Spin-3/2 Ising model on the hexagonal diamond lattice, with J₁, J₁′, h and D

The infinite hexagonal diamond lattice has sites (1,0,−1), (0,0,0), (0,0,3), (1,0,4), repeated with periods (1,1,0), (−1,2,0) and (0,0,8), with metric R² = 8x² + 8xy + 8y² + z². Each site has a doubled spin S = ±1 or ±3, and H = Σ J SᵢSⱼ + Σ D Sᵢ² − Σ h Sᵢ, counting each pair once, with couplings labelled by symmetry class.

class | R² | example | pairs per site
1 | 9 | (1,0,−1) to (0,0,0), Δz = ±1 | 3/2
1′ | 9 | (0,0,0) to (0,0,3), Δz = ±3 | 1/2

Bound the ground-state energy per site, E₀, for (J₁, J₁′, h, D) = (12, −4, 107, 8), (4, −1, 2, 2) and (3, 1, 1, 1).

With spatial averages M = ⟨S⟩, Q = ⟨S²⟩ and C = ⟨SᵢSⱼ⟩, the energy per site is E = (3/2)J₁C₁ + (1/2)J₁′C₁′ − hM + DQ. An inequality that holds in every state of a small cluster can be averaged over all the cluster's symmetry images. That makes it a linear constraint on these moments in any configuration, periodic or not. Below, a, b, c, … are the values on a cluster's sites, in order, and brackets give the classes of their pairs. Each step adds a constraint that the last optimum violates, and minimizes E again. The steps were picked from a wider search, with the final certificate known.

For (12, −4, 107, 8), E = −107M + 8Q + 18C₁ − 2C₁′. Term by term, E ≥ −493 at the moments (M, Q, C₁, C₁′) = (3, 1, −9, 9).
On the site a (0,0,0), ⟨(a−2)²⟩ = 4 − 4M + Q ≥ 1, as the sum is odd, so L₁ = 3 − 4M + Q ≥ 0. It was −8 at the last optimum; now linear programming gives E ≥ −429 at (3, 9, −9, 9).
On (1,0,−1), (0,0,0) [in class 1], (a+b−3)² ≥ 1 gives L₂ = 4 − 6M + Q + C₁ ≥ 0. It was −14; now E ≥ −538/3 at (2/3, 9, −9, 9).
On the sites of L₂, (a+b−1)² ≥ 1 gives L₃ = −2M + Q + C₁ ≥ 0. It was −4/3; now E ≥ −179 at (1, 9, −7, 9).
On the sites of L₂, −3a − 3b + ab ≥ −9 in all 4² states, so L₄ = 9 − 6M + C₁ ≥ 0. It was −4; now E ≥ −139 at (1, 5, −3, 9).
On (0,0,0), (0,0,3) [in class 1′], (a−b+1)² ≥ 1 gives L₅ = Q − C₁′ ≥ 0. It was −4; now E ≥ −131 at (1, 5, −3, 5).
The certificate is E + 131 = (23/4)L₂ + (1/4)L₃ + 12L₄ + 2L₅, in which no term is negative. From above, a search of periodic cells suggests S = +3 where x − y ≡ 1 mod 3; otherwise S = −1 (4-site cell). Per cell SᵢSⱼ sums to −18 over 6 and 10 over 2 pairs, which matches the optimum, so E₀ = −131.
Relative to the ordering energy (a uniformly random configuration’s energy minus this one’s), 40 + 131 = 171, the gap went 212%, 174%, 28%, 28%, 4.7%, 0, and dropping one constraint reopens it to 6.7% (L₂), 0.58% (L₃), 28% (L₄) or 4.7% (L₅). For general couplings the multipliers are (2J₁′ + h + 4D − 9J₁)/4 on L₂, (9J₁ − h)/4 on L₃, (3J₁ − J₁′ − 2D)/2 on L₄ and −J₁′/2 on L₅. Varying h alone, the proof holds for 84 ≤ h ≤ 108. Below 84 the structure is beaten by S = −3 where x − y ≡ 1 mod 3; otherwise S = +3 (4-site cell), with moments (0, 9, −9, 9).

For (4, −1, 2, 2), E = −2M + 2Q + 6C₁ − (1/2)C₁′. With L₁ to L₅, E ≥ −87/2 at (−3, 3, −9, 3).
On the sites of L₂, (a+b+1)² ≥ 1 gives L₆ = 2M + Q + C₁ ≥ 0. It was −12; now E ≥ −81/2 at (0, 9, −9, 9).
The certificate is E + 81/2 = (5/4)L₃ + (1/2)L₅ + (1/4)L₆ + (9/2)(9 + C₁). Take S = −3 where x − y ≡ 1 mod 3; otherwise S = +3 (4-site cell). Per cell SᵢSⱼ sums to −54 over 6 and 18 over 2 pairs, which matches the optimum, so E₀ = −81/2.
Relative to the ordering energy, 10 + 81/2 = 101/2, the gap went 5.9%, 0, and dropping one constraint reopens it to 5.9% (L₆). Dropping just L₃ or L₅ costs nothing. As M = −(1/4)L₃ + (1/4)L₆, any configuration within ε of E₀ has −(1/5)ε ≤ M ≤ ε.

For (3, 1, 1, 1), E = −M + Q + (9/2)C₁ + (1/2)C₁′. With L₁ to L₆, E ≥ −36 at (0, 9, −9, −9).
The certificate is E + 36 = (3/4)L₃ + (1/4)L₆ + (7/2)(9 + C₁) + (1/2)(9 + C₁′). Take S = −3 where z ≡ 1 mod 2; otherwise S = +3 (4-site cell). Per cell SᵢSⱼ sums to −54 over 6 and −18 over 2 pairs, which matches the optimum, so E₀ = −36.
Relative to the ordering energy, 5 + 36 = 41, dropping one constraint reopens the gap to 7.3% (L₆). Dropping just L₃ costs nothing. For general couplings the multipliers are (h + 2D)/4 on L₃, (2D − h)/4 on L₆, (3J₁ − 2D)/2 on (9 + C₁) and J₁′/2 on (9 + C₁′). Varying h alone, the proof holds for −2 ≤ h ≤ 2.

The searches whose results were kept took 0.2 s.